Two bosons in a one-dimensional trap with a point barrier

Two identical bosons A of mass 1 move on a continuous line, each in a harmonic trap with ħ = ω = 1, at whose centre sits a fixed point barrier B. Pairs repel by gδ(x − x′), with g(AA) = 2 and g(AB) = 3. E is the third level of even parity.

Bounds are rounded outwards (lower ones down, upper ones up). Gaps come from the printed numbers.

In mass-scaled coordinates this is a plane oscillator, where a pair of reduced mass μ makes a δ line of strength γ = g√μ: 2√(1/2) = 1.4142 for AA and 3√1 = 3.0000 for AB. Each ordering fills a wedge of angle φ, with cos²φ = (1/2) × 1/1² = 1/2 (45.00°) for AAB and φ = 90° for ABA. Free levels are 1, 3, 3, 5, 5, 5, 7, 7, …, and hard cores on all three pairs give 3 + 180°/90.00° in ABA, so 3 ≤ E ≤ 5.

In the free states with (2, 0) and (0, 2) quanta along and across AA, √π V = 1.4142 × [[1, 0], [0, 1/2]] + 2 × 3.0000 × [[3/8, 3/8], [3/8, 3/8]] ≈ [[3.664, 2.250], [2.250, 2.957]], with eigenvalues 1.033 and 5.588, so first order estimates 3 + 5.588/√π = 6.153, beyond even the hard-core value.

Weinstein weakens each line by letting it act on only n Hermite modes. With G their free resolvent, each negative eigenvalue of 1/γ + G(ε) is a level lifted above ε. Take ε = 4.04 and the mode exp(−x²/2), which leaves 3.54 for the motion across. On one line G = Γ(−1.52)/2Γ(−1.02) = 0.02353. Between lines √π G = Σⱼ C(2j, j) 4⁻ʲ cos²ʲφ/(2j + 1 − ε):
AA and AB: −1/3.04 − (1/4)/1.04 + (3/32)/0.96 + (5/128)/2.96 + (35/2048)/4.96 + …, so the whole series gives G = −0.25574
AB and the other AB: −1/3.04, so G = −0.18559.
On AA and the normalized sum of the AB modes (whose coupling to AA gains √2), 1/γ + G = [[0.70711 + 0.02353, −0.36167], [−0.36167, 0.33333 + 0.02353 − 0.18559]], with eigenvalues −0.0062 and 0.908. Of three free levels under 4.04, two can stay, so E ≥ 4.04. At 4.09, [[0.760, −0.344], [−0.344, 0.204]] lifts zero of three, too few.

Rayleigh–Ritz with polynomials in each wedge's polar coordinates gives upper bounds. Gaps are relative to the shift from 3, about 1.50.
n | trial functions | lower | upper | gap | time
1 | hard cores | 4.04 | 5.00 | 64% | 80 ms
2 | 15 | 4.17 | 4.96 | 53% | 90 ms
4 | 45 | 4.475 | 4.497 | 1.5% | 0.10 s
8 | 91 | 4.4924 | 4.4965 | 0.27% | 0.15 s
16 | 191 | 4.4954 | 4.4965 | 0.073% | 0.29 s
32 | 305 | 4.49616 | 4.49650 | 0.023% | 0.76 s
So 4.49616 ≤ E ≤ 4.49650. Eight modes give 4.243 without AA (whose trial ⟨V⟩ is 0.100) and 3.487 without AB (whose trial ⟨V⟩ is 0.423).

The same methods enclose the other low levels of this symmetry.
level | free | bounds (lower at n = 8) | all cores hard
lowest | 1 | [2.5947, 2.5961] | 1 + 180°/90.00° ≈ 3.000 in ABA
second | 3 | [3.58569, 3.58591] | 1 + 180°/45.00° ≈ 5.000 in AAB
fourth | 5 | [5.50507, 5.50563] | 3 + 180°/45.00° ≈ 7.000 in AAB
fifth | 5 | [6.35681, 6.35733] | 5 + 180°/90.00° ≈ 7.000 in ABA
sixth | 5 | [6.4098, 6.4180] | 1 + 540°/90.00° ≈ 7.000 in ABA

Scaling all couplings:
g(AA), g(AB) | lower at n = 16 | upper
0.2, 0.3 | 3.292077 | 3.292104
1, 1.5 | 4.06715 | 4.06791
4, 6 | 4.76067 | 4.76152
20, 30 | 4.95337 | 4.95388